Closing an energy window from both sides: some out-of-plane π and unpaired electrons of NiO(CO)₂

NiO(CO)₂, trigonal planar at the metal. It lies in the yz plane. Bond lengths in Å: C3–O4, C5–O6 1.15. We keep 8 electrons in 7 localized ROHF/def2-SVP orbitals of the triplet, and freeze the other 56. Filled in the mean field: 1 = πx(C3–O4), 2 = πx(C5–O6), 3 = px(O2). Half filled: 4 = pz(O2), 5 = dyz(Ni). Empty: 6 = πx*(C3–O4), 7 = πx*(C5–O6).

H = Σ h_pq E_pq + ½ Σ (pq|rs)(E_pq E_rs − δ_qr E_ps), where E_pq = a_p†a_q + b_p†b_q, and a and b annihilate up and down electrons. Our bounds are for this finite model, defined by these rounded integrals, with h_pq = h_qp, (pq|rs) = (qp|rs) = (rs|pq) and all others zero. Repulsion integrals under 2 were replaced by their mean field. All energies are in millihartree.
h11 = −2186, h22 = −2186, h33 = −2670, h44 = −2712, h55 = −2414, h66 = −1841, h77 = −1841, h12 = −1, h13 = 1, h16 = −14, h17 = −1, h23 = 1, h26 = −1, h27 = −14, h36 = 52, h37 = 52, h67 = −14
(11|11) = 645, (11|22) = 116, (11|33) = 145, (11|44) = 149, (11|55) = 202, (11|66) = 514, (11|77) = 133, (22|22) = 645, (22|33) = 145, (22|44) = 149, (22|55) = 202, (22|66) = 133, (22|77) = 514, (33|33) = 709, (33|44) = 634, (33|55) = 340, (33|66) = 181, (33|77) = 181, (44|44) = 698, (44|55) = 376, (44|66) = 187, (44|77) = 187, (55|55) = 919, (55|66) = 288, (55|77) = 288, (66|66) = 553, (66|77) = 161, (77|77) = 553
(16|16) = 136, (27|27) = 136, (34|34) = 35, (35|35) = 2, (36|36) = 5, (37|37) = 5, (45|45) = 6, (56|56) = 3, (57|57) = 3
(11|13) = −6, (11|16) = −113, (11|17) = −3, (11|26) = 2, (11|27) = 11, (11|36) = 21, (11|45) = −3, (11|67) = −2, (22|16) = 11, (22|17) = 2, (22|23) = −6, (22|26) = −3, (22|27) = −113, (22|37) = 21, (22|45) = 3, (22|67) = −2, (33|13) = −3, (33|16) = 20, (33|23) = −3, (33|27) = 20, (33|36) = −45, (33|37) = −45, (33|67) = 4, (44|13) = −2, (44|16) = 21, (44|23) = −2, (44|27) = 21, (44|36) = −38, (44|37) = −38, (44|67) = 3, (55|13) = 2, (55|16) = 44, (55|23) = 2, (55|27) = 44, (55|36) = −5, (55|37) = −5, (55|67) = −3, (66|13) = 2, (66|16) = 22, (66|17) = −3, (66|26) = 2, (66|27) = 17, (66|36) = 22, (66|45) = −3, (66|67) = −3, (77|16) = 17, (77|17) = 2, (77|23) = 2, (77|26) = −3, (77|27) = 22, (77|37) = 22, (77|45) = 3, (77|67) = −3
(13|16) = 7, (16|27) = 3, (23|27) = 7, (34|46) = −3, (34|47) = −3, (36|37) = 4

We want a narrow window on the energy E of the lowest triplet. Is the lower bound or the trial state more at fault? The variational 2-RDM (two-electron reduced density matrix) lower bound, or bootstrap, is a semidefinite program. Its unknowns are the one- and two-body moments (expectation values), and it minimizes ⟨H⟩ under conditions that the true state meets. The moments that it finds, the minimizer, need not be those of any state. They can be taken real, and averaged over spin rotations and the changes of orbitals' signs that leave H unchanged. For an open shell, averaging over rotations makes the program smaller but the bound weaker. We start with the sum rules ⟨N⟩ = 8, ⟨E_pq N⟩ = 8⟨E_pq⟩ and ⟨S²⟩ = 2, and with ⟨O†O⟩ ≥ 0 for every O that removes two electrons (the P condition), adds two (Q) or moves one (G). At each step we try further conditions, going on to larger ones, up to a limit, if none gains much. We shortlist them by their results, and from that list keep the cheapest that gains at least nine tenths as much as the best. We then try some larger trial states, and take the smallest that would gain more than that condition did. As if full CI were out of reach, we allow at most 499 coefficients.

For orbital 1, say, α1 = a1†a1, β1 = b1†b1, α1′ = 1 − α1, n1 = E11, m1 = 2 − n1, q1 = n1 − 1, S1 is its spin, and s1 and d1 project on single and double occupation. A configuration lists the number of electrons in each orbital. The upper bound comes from a cheap configuration-interaction (CI) trial state, here CI in the configurations 2212100, 0212120, 2012102, 2202110, 2202101, 2122100, 1222100, 0222110 and 2022101, at −11937.956. Its main configurations, with their weights rounded down, are 2212100 96.8%, 0212120 1.5%, 2012102 1.5%, 2202110 0.03%, 2202101 0.03%, 2122100 0.02%. We start from the minimizer's likeliest configuration, and add others, now and later, in order of their gains in perturbation theory. Numbers are computed in floating point unless they are called proved. Proved bounds are rounded outwards. Unproved energies and gains can be off by 1 in their last digit, as we round them so that they add up. Working uses the printed numbers, an expectation value given without working uses the unrounded moments, and a 0 may be a small number rounded.

Step 1. P, Q and G give −11941.591, which leaves a gap of 3.635. We show a few of the moments, rounded, in units of 10⁻⁴. We mostly pick ones that differ a lot from the trial state's, or that a test below depends on.
moment | meaning | trial state | minimizer
d7 | πx*(C5–O6) doubly occupied | 153 | 188
q3 | excess electrons in px(O2) | 0 | 1017
s3 | px(O2) singly occupied | 9986 | 8953
m1q5 | holes in πx(C3–O4) times excess electrons in dyz(Ni) | 0 | −66
m2q5 | holes in πx(C5–O6) times excess electrons in dyz(Ni) | 0 | −66
S5·S7 | spin correlation of dyz(Ni) and πx*(C5–O6) | 1 | 75
E61² | a pair from πx(C3–O4) to πx*(C3–O4) | −2430 | −2696
Against the trial state, the minimizer changes the terms of H that move no electrons by +10.21. Among the others, it saves most on moving a pair from πx(C3–O4) to πx*(C3–O4) (−3.61), then a pair from πx(C5–O6) to πx*(C5–O6) (−3.61), then an electron from πx(C3–O4) to πx*(C3–O4) (−2.06).

Erdahl's T1 condition is ⟨O†O + OO†⟩ ≥ 0 for any sum O of products of three annihilators. The three-body terms cancel. T2 is like T1, but for products of a creator followed by two annihilators. The negative eigenvalues of the whole T1 matrix, over spin orbitals, add up to −1687 in those units, with most weight on products of the orbitals 136 (22%), 237 (22%), 156 (11%) and 257 (11%). Those of T2 add up to −5219, led by 6†36 (9%), 7†37 (9%), 3†16 (6%) and 3†27 (6%).

To find the numbered tests, we scan thousands of simple inequalities at the minimizer, and pick a few that it breaks, favouring short ones with a large estimated gain.

(1) X = α1′ + β2′ + α5 + β5 − 1 takes integer values, so X(X − 1) ≥ 0.
⟨½X(X − 1)⟩ = ⟨1 − α1′ − β2′ − α5 − β5 + α1′β2′ + α1′α5 + α1′β5 + β2′α5 + β2′β5 + α5β5⟩ = 10000 − 198 − 198 − 4993 − 4993 + 1 + 72 + 93 + 93 + 72 + 0 = −51, which is impossible. The trial state gives 0.

(2) The spin of dyz(Ni) can couple to πx*(C5–O6) only while that holds one electron, and S5·S7 is −¾ in a singlet and ¼ in a triplet. So S5·S7 ≤ ¼ s7.
⟨¼ s7 − S5·S7⟩ = ¼(24) − 75 = −69, which is impossible. The trial state gives 0.

T2′ extends T2 by letting each of its two squares add its own single annihilators, on any of the same orbitals, to O. Three sets in braces give the orbitals for each of O's three factors. Doublet or quartet limits O to that spin. We can ask that a few orbitals have a positive reduced density matrix, with only the electron numbers and spins that the other orbitals can complete. Its higher moments are new unknowns, shared with any other condition on those orbitals.
A condition's cost is its number of Lagrange multipliers: one for an equation or inequality, and r(r + 1)/2 for each spin block with r rows, which makes 3724 for P, Q and G. Its least eigenvalue is that of its matrix at the current minimizer, in the moments' units, with a row for each distinct product of operators. Its gain is the rise in the bound when we add it and solve again. A density matrix has a row for each allowed state. Higher moments are chosen to make the least eigenvalue as large as possible, even where kept conditions share them.
To search for good orbitals for a type of condition, we estimate the gains of many choices, solve with up to three of the most promising, and list the best. Other candidates may just take the orbitals of a numbered test. In all we solve with 10 conditions, and list 7.
condition | cost | least eigenvalue | gain
(2) alone | 1 | – | 0.037
density matrix of {5,7} | 15 | −34 | 0.110
density matrix of {1,2,5} | 104 | −5.0 | 0.242
density matrix of {3,6,7} | 104 | −7.4 | 0.337
(1) for every choice of orbitals | 105 | – | 0.135
quartet T1 | 630 | −61 | 0.335
T2′ on {6,7}†{6,7}{1,3,5} | 673 | −111 | 0.393
We keep T2′ on {6,7}†{6,7}{1,3,5}, and the gap falls to 3.242.

We can also lower the upper bound. The trial state has 9 coefficients, one for each spin-adapted configuration, and we try some with more.
trial state | coefficients | fall in energy
the same CI with 1212110 and 2112101 added | 15 | 1.786
the same CI with 1212110, 2112101, 0012122 and 1112111 added | 25 | 2.386
the same CI with 1212110, 2112101, 0012122, 1112111, 2220110, 2220101, 0202121 and 2002112 added | 29 | 2.427
multireference CISD (up to two electrons moved from 2212100 or 0212120) | 285 | 2.477
We move to the same CI with 1212110 and 2112101 added, at −11939.742, and the gap falls to 1.456.

Step 2.
moment | meaning | trial state | minimizer
m4 | holes in pz(O2) | 0 | 831
q3 | excess electrons in px(O2) | 1 | 835
m1q5 | holes in πx(C3–O4) times excess electrons in dyz(Ni) | 0 | −62
q5n6 | excess electrons in dyz(Ni) times electrons in πx*(C3–O4) | 0 | −62
E61² | a pair from πx(C3–O4) to πx*(C3–O4) | −2545 | −2679

The negative eigenvalues of T1 add up to −932, led by 136 (18%), 156 (13%), 237 (13%) and 257 (11%). Those of T2 add up to −3077, led by 1†15 (5%), 3†16 (5%), 1†13 (5%) and 5†16 (4%).

(3) X = β2′ + α5 + β5 + β6 − 1 takes integer values, so X(X − 1) ≥ 0.
⟨½X(X − 1)⟩ = ⟨1 − β2′ − α5 − β5 − β6 + β2′α5 + β2′β5 + β2′β6 + α5β5 + α5β6 + β5β6⟩ = 10000 − 195 − 4995 − 4995 − 197 + 96 + 73 + 6 + 0 + 80 + 86 = −41, which is impossible. The trial state gives 0.

(4) An orbital that is empty or doubly occupied acts as a spin ½ (Anderson's pseudospin), which adding a pair flips. W = ¼[(n1 − 1)(n5 − 1) − (E15² + E51²)] is a product of the pseudospins of πx(C3–O4) and dyz(Ni). It is ¼ or −¾ if neither is singly occupied, and otherwise 0. So W ≤ ¼(1 − s5).
⟨¼(1 − s5) − W⟩ = ⟨¼ − ¼ q5 − ¼ s5 + ¼ m1q5 + ½ E51²⟩ = 2500 − ¼(−10) − ¼(9989) + ¼(−62) + ½(0) = −10.25, which is impossible. The trial state gives 0.

Braces limit O to some orbitals.
We solve with 19 conditions, and list 9. From a long list like this one we also drop some at random, but never the best of all.
condition | cost | least eigenvalue | gain
density matrix of {1,5} | 15 | −20 | 0.081
(4) for every choice of orbitals | 42 | – | 0.193
density matrix of {2,5,6} | 104 | −3.5 | 0.184
density matrix of {3,6,7} | 104 | −2.8 | 0.082
(3) for every choice of orbitals | 210 | – | 0.100
T2 on {1,2,6}†{2,5}{5,6,7} | 681 | −44 | 0.204
T1 on {1,2,3,6,7} | 875 | −34 | 0.341
density matrix of {2,5,6,7} | 878 | −1.0 | 0.252
T2′ on {6,7}†{1,2,3}{1,2,3,7} | 898 | −21 | 0.093
We keep T1 on {1,2,3,6,7}, and the gap falls to 1.115.

trial state | coefficients | fall in energy
the same CI with 0012122, 1112111, 2220110, 2220101, 0202121, 2002112, 2012111 and 0212111 added | 35 | 0.658
CI with a fixed number of electrons in each group of orbitals (2 in {1,6}, 2 in {2,7}, 3 in {3,4}, 1 in {5}) | 50 | −0.416
CI with at most two singly occupied orbitals | 210 | −1.199
multireference CISD (up to two electrons moved from 2212100, 0212120 or 2012102) | 380 | 0.738
We move to the same CI with 0012122, 1112111, 2220110, 2220101, 0202121, 2002112, 2012111 and 0212111 added, at −11940.400, and the gap falls to 0.457.

Step 3.
moment | meaning | trial state | minimizer
m4 | holes in pz(O2) | 1 | 244
q3 | excess electrons in px(O2) | 1 | 247
m1q5 | holes in πx(C3–O4) times excess electrons in dyz(Ni) | 0 | −50
q5n6 | excess electrons in dyz(Ni) times electrons in πx*(C3–O4) | 0 | −48
E61² | a pair from πx(C3–O4) to πx*(C3–O4) | −2627 | −2660
Against the trial state, the minimizer changes the terms of H that move no electrons by +0.99. Among the others, it saves most on moving a pair from πx(C3–O4) to πx*(C3–O4) (−0.45), then a pair from πx(C5–O6) to πx*(C5–O6) (−0.45).

The negative eigenvalues of T1 add up to −440, led by 156 (17%), 257 (17%), 556 (9%) and 557 (9%). Those of T2 add up to −1255, led by 6†56 (8%), 7†57 (8%), 5†16 (6%) and 5†27 (6%).

(5) This tests the amplitude for moving an electron from πx*(C3–O4) to πx*(C5–O6) with the T1 operators u = a5b5a6 and v = a5b5a7, writing (u,v) for ⟨u†v + vu†⟩.
(u,u) = ⟨α5β5α6 + α5′β5′α6′⟩ = ⟨1 − α5 − β5 − α6 + α5β5 + α5α6 + β5α6⟩ = 10000 − 4999 − 4999 − 192 + 3 + 86 + 81 = −20, which is already impossible
(v,v) = ⟨α5β5α7 + α5′β5′α7′⟩ = ⟨1 − α5 − β5 − α7 + α5β5 + α5α7 + β5α7⟩ = 10000 − 4999 − 4999 − 192 + 3 + 86 + 81 = −20, which is already impossible
(u,v) = ⟨−a7†a6 + a7†a6α5 + a7†a6β5⟩ = −8 + 5 + 4 = 1
For O = u − v, (O,O) = −20 + (−20) − 2(1) = −42, which is impossible. The trial state gives 0.

(6) W = ¼[(n1 − 1)(n5 − 1) + (E15² + E51²)] is a product of the pseudospins of πx(C3–O4) and dyz(Ni). It is ¼ or −¾ if neither is singly occupied, and otherwise 0. So W ≤ ¼(1 − s5).
⟨¼(1 − s5) − W⟩ = ⟨¼ − ¼ q5 − ¼ s5 + ¼ m1q5 − ½ E51²⟩ = 2500 − ¼(−2) − ¼(9993) + ¼(−50) − ½(0) = −10.25, which is impossible. The trial state gives 0.

Three-positivity is ⟨O†O⟩ ≥ 0 for every O with terms of degree one and three, with the three-body moments as new unknowns.
We solve with 14 conditions, and list 8.
condition | cost | least eigenvalue | gain
(6) alone | 1 | – | 0.067
density matrix of {1,5} | 15 | −5.2 | 0.073
density matrix of {2,5,7} | 104 | −1.4 | 0.099
(5) for every choice of orbitals | 105 | – | 0.144
quartet T1 | 630 | −1.4 | 0.000
density matrix of {2,5,6,7} | 878 | −0.40 | 0.209
three-positivity on {1,5,6} | 1094 | −21 | 0.092
T1 on {1,2,3,5,6,7} | 2695 | −48 | 0.233
We keep T1 on {1,2,3,5,6,7}, and the gap falls to 0.224.

trial state | coefficients | fall in energy
the same CI with 0112121 and 1012112 added | 41 | 0.043
the same CI with 0112121, 1012112, 0122120 and 1022102 added | 43 | 0.058
the same CI with 0112121, 1012112, 0122120, 1022102, 0022121, 0022112, 2112110 and 1212101 added | 51 | 0.075
multireference CISD (up to two electrons moved from 2212100 or 0212120) | 285 | 0.033
The condition gained more, so the trial state stays.

We stop here, as the gap is under 0.3.

These three additions cost 4243. Leaving out each addition in turn would lose 0.000, 0.000 and 0.233. So T1 on {1,2,3,6,7}, for one, could now be dropped. For comparison, with the last trial state, P, Q and G would leave 0.216 with all of T1 at a cost of 6958, or 0.095 with all of T2′ at a cost of 74781.

For the member of the multiplet with Sz = S, which S₊ annihilates, instead of the average over rotations, P, Q and G alone would cost 10675 and leave an energy gap of 0.206.

For the conditions that we kept, the Lagrange multipliers write H as a constant plus terms with nonnegative expectation values (a sum-of-squares certificate, too long to print). Rounding them and the trial state, checking in exact arithmetic and rounding the result outwards proves −11940.625 ≤ E ≤ −11940.400.
Evaluating the certificate in the trial state shows where the remaining gap is, rounded so as to add up: 0.078 in Q, 0.109 in G, 0.018 in T1 on {1,2,3,6,7} and 0.019 in T1 on {1,2,3,5,6,7}. The other conditions have under 0.001 each. Full CI, which is affordable here, gives −11940.480, so 0.080 of the gap is the trial state's own error.